22 + 4 unequal charges on the sphere S² with the inverse-cube repulsion 1/r³

26 classical particles lie on the unit sphere in ℝ³: 22 of kind A with charge q = 1 and 4 of kind B with charge q = 10. A pair at chord distance r has the energy qq′ times 1/r³. Enclose the lowest total energy E₀.

Bounds are rounded outwards (lower ones down, upper ones up). Unless stated otherwise, gaps come from the printed bounds.

With t = x·y = 1 − r²/2, two unit charges have f(t) = 1/(2 − 2t)^(3/2). The zonal polynomials of S² are P₁ = t, P₂ = (3t² − 1)/2, P₃ = (5t³ − 3t)/2, P₄ = (35t⁴ − 30t² + 3)/8, … By the addition theorem, Σ_ij z_i z_j P_k(t_ij) ≥ 0 for any weights z.

First take z = q. Then any h = Σ c_k P_k ≤ f with c₁, c₂, … ≥ 0 gives E₀ ≥ [3844c₀ − 422h(1)]/2, as Σq = 62 and Σq² = 422. That is the Delsarte–Yudin problem for M = 1922/211 ≈ 9.109 equal particles. If their low multipoles vanished, a particle's partners would have Σ t^j = M⟨t^j⟩ − 1, with the uniform average ⟨t^j⟩, that is −1, 2.0363, −1, 0.8218, −1, … The best h of degree m touches f at the nodes t of their Gauss or Radau rule, with weights w, and proves 211 Σ w f. The table uses the unrounded t and w.
m | t (w) | f(t) | lower bound
1 | −0.123 (8.11) | 0.2970 | 508
2 | −1 (1.9), 0.146 (6.2) | 0.1250, 0.4478 | 636
3 | −0.687 (3.46), 0.295 (4.65) | 0.1614, 0.5977 | 704
4 | −1 (0.1), −0.670 (3.4), 0.298 (4.61) | 0.1250, 0.1638, 0.6016 | 705

A single h touches f at the same t for all pairs, whatever their charges. Instead give pairs of the kinds a and b their own h_ab = c_ab + Σ G_k[a, b] P_k ≤ f. If the matrices G_k are positive semidefinite, each multipole term T_k = ½ Σ_ij q_i q_j G_k[a_i, a_j] P_k(t_ij) is nonnegative, and E is a constant plus Σ_pairs qq′(f − h_ab) + Σ T_k. A certificate of degree 4, checked in interval arithmetic, is
h_AA = 0.9019 + 2.079 P₁ + 2.218 P₂ + 1.835 P₃ + 0.919 P₄
h_AB = 0.7584 + 1.252 P₁ + 0.985 P₂ + 0.518 P₃ + 0.151 P₄
h_BB = 0.5629 + 0.754 P₁ + 0.438 P₂ + 0.147 P₃ + 0.025 P₄
The G_k pass an exact positivity test, with determinants 6.2×10⁻⁵, 0.0013, 0.0014, 0.00017. The constant is qq′c_ab for each pair, less ½q² Σ_k G_k[a, a] for each particle:
E₀ ≥ 231 × 0.9019 + 880 × 0.7584 + 600 × 0.5629 − 11 × 7.051 − 200 × 1.364 = 863.1099.

Semidefinite programs give the best certificates. The middle columns are the dual optimum's nearest shell with at least 0.05 partners, as t (partners), and are uncertified.
degree | A around A | A around B | B around B | lower bound | seconds
1 | 0.062 (21) | −0.082 (22) | −0.248 (3) | 518 | 0.05
2 | 0.398 (14.31) | 0.204 (18.27) | −0.054 (2.11) | 671 | 0.08
4 | 0.712 (8.4) | 0.438 (10.71) | 0.022 (2.07) | 863.8 | 0.1
6 | 0.792 (4.73) | 0.516 (10.81) | −0.111 (0.63) | 935.5 | 0.2
9 | 0.82 (3.51) | 0.58 (8.31) | −0.333 (3) | 970.63 | 0.3
15 | 0.821 (3.48) | 0.58 (8.31) | −0.293 (2.6) | 971.21 | 0.5
24 | 0.821 (3.48) | 0.58 (8.29) | −0.295 (2.65) | 971.25 | 1.0

The best of 800 numerical descents (point group D2d) has its nearest pairs in these ranges (up to four in a row).
pairs | t (partners) | energy of all such pairs
A around A | 0.85 to 0.78 (3.64), 0.47 to 0.38 (2.55), 0.3 to 0.26 (1.82), −0.06 to −0.19 (4) | 244.19
A around B | 0.63 to 0.57 (7), 0.49 (1), 0.21 (2), 0.15 (2) | 591.97
B around B | −0.24 (2), −0.53 (1) | 140.36
So 971.25 ≤ E₀ ≤ 976.52. Relative to the upper bound, the gap is 28% with a single h of degree 4, and with matrices 47% at degree 1, 31% at 2, 12% at 4, 4.2% at 6, 0.60% at 9, 0.54% at 15 and 0.54% at 24.

From unrounded values, the last gap comes from f − h on AA pairs (26%), f − h on AB pairs (25%), T₇ (10%), T₉ (10%) and other terms, each no larger (29% in all). In the degree-24 certificate, the top eigenvectors of G₁, G₂, …, times the charges, weight a B 4.74, 3.51, 2.29, 1.17, 0.16, −0.66, −1.25, −1.73 times as much as an A, against the charge ratio 10.